Barta's bound for the XY model on a 10-site fragment of the face-centred cubic lattice

For 10 spins 1/2, H = Σ (−SᵢˣSⱼˣ − SᵢʸSⱼʸ) over 18 bonds: 1–3, 2–6, 3–5, 3–7, 3–9, 4–5, 4–6, 4–7, 4–8, 4–10, 5–7, 5–9, 5–10, 6–8, 6–10, 7–9, 7–10, 8–10. Bound the lowest energy E with total Sᶻ = 0, and the step from E to the lowest energy with Sᶻ = 1.

Bounds are rounded outwards (lower ones down, upper ones up) unless marked “about”, and the stars' minima are rounded down. Errors and the step's range come from the printed bounds.

Every exchange element is −1/2, though the graph has odd loops, so E ≥ min Hψ/ψ for any ψ > 0 on the 252 configurations with 5 spins down. If a counts antiparallel bonds, ψ = 1 has Hψ/ψ = −0.5a. As a is at most 14 and averages 18×2×5×5/(10×9) = 10, −7 ≤ E ≤ −5.000.

Take ψ = tᵃ with t = 1.14. Exchanging an antiparallel bond's spins adds −½t^(the change in a) to the diagonal energy. The worst configuration at each a:
a | configurations | down spins of the worst | Hψ/ψ
14 | 2 | {1,5,6,7,8} | −½(2t⁻¹ + 4t⁻² + 4t⁻³ + 4t⁻⁴) ≥ −4.951
13 | 4 | {1,2,5,7,8} | −½(t + 2t⁻¹ + 8t⁻² + 2t⁻³) ≥ −5.201
12 | 26 | {2,3,4,5,8} | −½(6 + 6t⁻¹) ≥ −5.632
11 | 72 | {1,2,4,5,7} | −½(t² + 2t + 5 + 3t⁻¹) ≥ −5.606
10 | 76 | {2,3,4,5,7} | −½(3t² + 3t + 3 + t⁻¹) ≥ −5.598
9 | 32 | {1,3,6,8,9} | −½(2t³ + 4t² + 2t + t⁻¹) ≥ −5.660
8 | 24 | {1,2,3,8,9} | −½(2t³ + 4t² + t + t⁻¹) ≥ −5.090
7 | 4 | {1,2,3,6,8} | −½(4t³ + 2t² + t) ≥ −4.833
6 | 10 | {2,3,5,7,9} | −½(4t⁴ + 2t³) ≥ −4.860
4 | 2 | {1,3,5,7,9} | −½(4t⁴) ≥ −3.378
So E ≥ −5.660. Raising t worsens the row a = 9, and lowering it a = 12. Numerically, those values of a hold 7.5% and 19% of the true state's weight.

For comparison, a star of d bonds with Sᶻ = m has its lowest level at −Δ/4 − ½√((d+1)²/4 + (Δ² − 1)m²) if |m| ≤ (d − 1)/2, where Δ = 0 is the zz coupling. Its polarized states, at Δd/4, lie higher. H is half the sum of the stars of 1, 3, 4 and 5 bonds around every site, with the minima −2/4, −4/4, −½√(2.5² − 1×0.5²) and −6/4, so E ≥ ½(−2×0.5 − 2×1 − 2×1.225 − 4×1.5) = −5.725.

The eigenvector certifies −5.23281 ≤ E ≤ −5.23280. Barta's and Rayleigh's bounds, each optimized, with parameters counted after symmetry and errors relative to that upper end:
  tᵃ (1 parameter): −5.638 (7.7%) and −5.191 (0.80%)
  a factor per bond (6 parameters): −5.450 (4.2%) and −5.215 (0.34%)
  + pairs at distance 2 (10 parameters): −5.311 (1.5%) and −5.2313 (0.029%)
  + all pairs (13 parameters): −5.265 (0.62%) and −5.23258 (0.0042%)
Rayleigh's best t is about 1.176, and at its unrounded value Barta's bound is about −6.0.

With 4 spins down, such functions give [−5.136, −5.09625]. So by them alone the step lies between −5.136 + 5.23258 = 0.09658 and −5.09625 + 5.265 = 0.16875. That sector's eigenvector certifies [−5.09647, −5.09646], and the two eigenvectors narrow the difference to [0.13633, 0.13635].